Lower bounds from smaller clusters, for charges (+2, +2, −1, −1, −2) of masses (10, 10, 10, 1, 1)

Five point charges move in continuous three-dimensional space, with H = Σ pᵢ²/2mᵢ + Σᵢ<ⱼ qᵢqⱼ/rᵢⱼ and ħ = 1. Particles 1 to 5 have charges +2, +2, −1, −1, −2 and masses 10, 10, 10, 1, 1. E is the bottom of the spectrum, at zero total momentum, with identical particles symmetric in space. Labels such as 13 name groups of particles. Bound E by splitting H.

Bounds are rounded outwards (lower ones down, upper ones up). Gaps, and percentages of them, come from the printed numbers.

If H is split into pieces, E is at least the sum of their ground energies. An attraction −g/r with kinetic energy νk²/2, where the momentum k is conjugate to the separation, has the ground energy −g²/(2ν). An isolated pair has ν = 1/mᵢ + 1/mⱼ:
attracting pairs | g | ν | energy alone
13, 23 | 2 | 0.2 | −10
14, 24 | 2 | 1.1 | −20/11
15, 25 | 4 | 1.1 | −80/11

Drop the repulsions (12, 34, 35, 45) and divide each particle's kinetic energy equally among its attractions. Rounded down, the pairs get ν₁₃ = ν₂₃ = 1/12; ν₁₄ = ν₁₅ = ν₂₄ = ν₂₅ = 8/15, so E ≥ −½[2 × 4/(1/12) + 2 × 4/(8/15) + 2 × 16/(8/15)] = −85.500. Better, particle 1 gives all to 13; 2 gives all to 23; 3 gives 0.5 to 13 and 0.5 to 23; 4 gives 0.5 to 14 and 0.5 to 24; 5 gives 0.5 to 15 and 0.5 to 25. Then ν₁₃ = ν₂₃ = 0.15; ν₁₄ = ν₁₅ = ν₂₄ = ν₂₅ = 0.5, and E ≥ −½[2 × 4/0.15 + 2 × 4/0.5 + 2 × 16/0.5] ≥ −66.667.

At zero total momentum p₁ can be eliminated, and any combination Σcₙpₙ with cⱼ − cᵢ = 1 (and c₁ = 0) is conjugate to the separation of i and j. A semidefinite program picks
k₁₃ = 0.67p₂ + p₃ + 0.487p₄ + 0.426p₅, ν₁₃ = 0.1683
k₁₄ = 0.062p₂ + 0.045p₃ + p₄ + 0.041p₅, ν₁₄ = 0.554
k₁₅ = 0.187p₂ + 0.119p₃ + 0.124p₄ + p₅, ν₁₅ = 0.637
k₂₃ = −0.67p₂ + 0.33p₃ − 0.183p₄ − 0.244p₅, ν₂₃ = 0.1683
k₂₄ = −0.062p₂ − 0.017p₃ + 0.938p₄ − 0.021p₅, ν₂₄ = 0.554
k₂₅ = −0.187p₂ − 0.068p₃ − 0.064p₄ + 0.813p₅, ν₂₅ = 0.637
To three decimals, Σνk² is 0.2p₂² + 0.2p₃² + 1.099p₄² + 1.1p₅² + 0.2p₂·p₃ + 0.2p₂·p₄ + 0.2p₂·p₅ + 0.2p₃·p₄ + 0.2p₃·p₅ + 0.2p₄·p₅, and twice the kinetic energy is 0.2p₂² + 0.2p₃² + 1.1p₄² + 1.1p₅² + 0.2p₂·p₃ + 0.2p₂·p₄ + 0.2p₂·p₅ + 0.2p₃·p₄ + 0.2p₃·p₅ + 0.2p₄·p₅. Unrounded, the latter minus the former is positive semidefinite. So E ≥ −½[2 × 4/0.1683 + 2 × 4/0.554 + 2 × 16/0.637] ≥ −56.106.

A triple can also keep part of a repulsion. Each takes a positive part of the kinetic form, which fixes its three ν (rounded here, with their shares of the isolated values; the rest of each is spent in triples that lack that pair). Its energy is at least inf (hφ)/φ for its Hamiltonian h and any φ > 0 (Barta). Here log φ is a polynomial of 255 terms in compactified distances, and Bernstein expansions verify the infimum. With optimized shares:
134 (and likewise 234): potential −0.18/r₁₃ − 0.6/r₁₄ + 0.5/r₃₄, with ν₁₃ = 0.01811 (9.1%), ν₁₄ = 0.18644 (17%), ν₃₄ = 0.09272 (8.4%). Its pair 14 alone would have −0.9655, and the triple is above −0.9977.
135 (and likewise 235): potential −0.58/r₁₃ − 1/r₁₅ + 1/r₃₅, with ν₁₃ = 0.06142 (31%), ν₁₅ = 0.18124 (16%), ν₃₅ = 0.03838 (3.5%). Its pair 15 alone would have −2.759, and the triple is above −2.7847.
145 (and likewise 245): potential −1.14/r₁₄ − 0.72/r₁₅ + 1/r₄₅, with ν₁₄ = 0.3469 (32%), ν₁₅ = 0.1443 (13%), ν₄₅ = 0.3045 (15%). Its pair 14 alone would have −1.873, and the triple is above −1.8888.
123: potential −1.24/r₁₃ − 1.24/r₂₃ + 1.4/r₁₂, with ν₁₃ = 0.1161 (58%), ν₂₃ = 0.1161 (58%), ν₁₂ = 0.0317 (16%). Its pair 13 alone would have −6.622, and the triple is above −6.6900.
124: potential −0.26/r₁₄ − 0.26/r₂₄ + 0.12/r₁₂, with ν₁₄ = 0.1535 (14%), ν₂₄ = 0.1535 (14%), ν₁₂ < 0.0001. Its pair 14 alone would have −0.2202, and the triple is above −0.4369.
125: potential −2.28/r₁₅ − 2.28/r₂₅ + 2.48/r₁₂, with ν₁₅ = 0.6298 (57%), ν₂₅ = 0.6298 (57%), ν₁₂ < 0.0001. Its pair 15 alone would have −4.127, and the triple is above −4.6439.
So E ≥ −2 × 0.9977 − 2 × 2.7847 − 2 × 1.8888 − 6.6900 − 0.4369 − 4.6439 ≥ −23.114.

From above, 300 correlated Gaussians give E ≤ −18.017, in ball arithmetic. Relative to that energy:
pieces | E ≥ | gap | seconds
pairs, equal shares | −85.500 | 375% | –
pairs, tuned shares | −66.667 | 270% | –
pairs, mixed momenta | −56.106 | 211% | 0.03
triples | −23.114 | 28% | 120
Thus −23.114 ≤ E ≤ −18.017, from the row for triples. Triples close 87% of the gap that pairs leave.

The rest is uncertified. The triples' own trial energies add up to −22.816, so up to about 5.8% of their gap comes from bounding them, and the rest from the splitting. With the repulsions dropped, the best triples would give about −54.3. In the Gaussian state the repulsion is 7.80 (12), 1.11 (34), 4.18 (35) and 1.95 (45), or 39% of the pairs' gap of 38.089. Each triple's mean in that state exceeds its bound. The last column is the loss, relative to |E|, of the best splitting without that triple and its copies.
triple | mean | excess, over all copies | loss without it
134 (×2) | −0.6176 | 0.7602 | 5.3%
135 (×2) | −1.9438 | 1.6818 | 19%
145 (×2) | −1.2082 | 1.3612 | 9.1%
123 | −6.4120 | 0.2780 | 32%
124 | −0.2350 | 0.2019 | under 0.5%
125 | −3.8309 | 0.8130 | 38%

The relaxations' optimal ⟨1/r⟩, beside the Gaussian state's:
pairs | coupling | pairs' optimum | triples' optimum | Gaussians
12 | +4 | dropped | 1.6 | 1.95
13, 23 | −2 | 11.9 | 6.3 | 5.88
14, 24 | −2 | 3.61 | 2.0 | 1.12
15, 25 | −4 | 6.28 | 2.9 | 2.88
34 | +1 | dropped | 0.83 | 1.11
35 | +2 | dropped | 1.1 | 2.09
45 | +2 | dropped | 0.64 | 0.974